Random pinning in a harmonic Laves graph: the zero-point energy

Atoms of mass 1 on the infinite Laves graph (the cubic (10,3)-a net) have one displacement x each. A site has 3 neighbours. A bond costs ½K(x_i − x_j)², with K = 1, and each site has a tether x². Independently, with probability 1/2, each tether has its stiffness multiplied by 16.
Bound the quantum ground-state energy per atom, e, with ħ = 1.

Bounds and ranges, including those in percent, are rounded outwards (lower ends down, upper ends up). Gaps and other percentages come from the printed bounds.

Let ξ = 1 or 16 be the factor on a tether's stiffness, so that ξ_k = ⟨ξᵏ⟩ = 17/2, 257/2, 4097/2, 65537/2. With D the force-constant matrix in mass-weighted coordinates, e = ½ tr √D per atom. This is 1.100062 to 1.100063 if every ξ = 1, and 2.957133 to 2.957134 if every ξ = 16. It is jointly concave in the ξ's and, as a trace norm, jointly convex in their square roots. By Jensen's inequality, the uniform crystal with ξ = 17/2 gives e ≤ 2.234, and that with ξ = 25/4 = ⟨√ξ⟩² gives e ≥ 1.965. Raising one ξ lowers D^(−1/2), and with it the slope of e in any other, so e is also concave in the probability. Two pure domains thus give e ≥ 1/2 × 1.100062 + 1/2 × 2.957133 ≥ 2.028.

At most μ₀ = 1 mode per atom can have ω > 0. The moments μ_k = tr Dᵏ per atom are sums over closed walks on the atoms. Staying has the weight (3 + 2ξ)/m, and stepping along a bond −K/m. Using one tether j times brings a factor ξ_j:
μ₁ = 3 + 2ξ₁ = 20
μ₂ = 12 + 12ξ₁ + 4ξ₂ = 628
μ₃ = 54 + 72ξ₁ + 36ξ₂ + 8ξ₃ = 21680
μ₄ = 258 + 432ξ₁ + 264ξ₂ + 24ξ₁² + 96ξ₃ + 16ξ₄ = 760540

Now 2e sums ω over the modes, and μ_k sums ω²ᵏ. By Hölder's inequality, e ≤ ½√(μ₀μ₁) ≤ 2.2361 and e ≥ ½√(μ₁³/μ₂) ≥ 1.7845. Polynomials that are nonnegative for ω ≥ 0 and have no odd power beyond ω, summed over the modes, do better:
(ω − 2)²(ω − 6)²(ω² + 16ω + 76) = ω⁶ − 92ω⁴ + 3760ω² − 12288ω + 10944 ≥ 0, so 24576e ≤ 10944μ₀ + 3760μ₁ − 92μ₂ + μ₃, or e ≤ 2.0365.
ω(ω − 2)²(ω − 6)²(19ω³ + 304ω² + 1636ω + 3072) = 19ω⁸ − 1556ω⁶ + 39184ω⁴ − 354240ω² + 442368ω ≥ 0, so 884736e ≥ 354240μ₁ − 39184μ₂ + 1556μ₃ − 19μ₄, or e ≥ 1.9905.

Such polynomials with n double roots need the moments up to μ_2n, and the best roots are Gauss nodes. The moments are exact, from an expansion in the fluctuations of ξ with the listed number of terms.
n | μ_2n/μ_(2n−1) | terms | e ≥ | e ≤ | gap/upper bound | seconds from n − 1 to n
2 | 35.1 | 17 | 2.0144 | 2.0346 | 0.99% | 0.001
3 | 35.3 | 53 | 2.0258 | 2.0329 | 0.35% | 0.001
4 | 35.3 | 158 | 2.03105 | 2.03171 | 0.032% | 0.002
5 | 35.4 | 451 | 2.031434 | 2.031684 | 0.012% | 0.002
6 | 35.5 | 1262 | 2.031637 | 2.031662 | 0.0012% | 0.005
7 | 35.6 | 3505 | 2.031651 | 2.031661 | 0.00049% | 0.01
In all, 2.031651 ≤ e ≤ 2.031661.

The random mixture lies 0.150% to 0.152% above two pure domains. At other probabilities, with n = 13:
probability | μ₁ | μ₂ | e ≥ | e ≤ | excess over domains
0.1 | 8 | 148 | 1.286901 | 1.286902 | 0.087% to 0.089%
0.25 | 12.5 | 328 | 1.566664 | 1.566665 | 0.149% to 0.150%
0.75 | 27.5 | 928 | 2.495126 | 2.495127 | 0.090% to 0.091%
0.9 | 32 | 1108 | 2.772501 | 2.772502 | 0.038% to 0.039%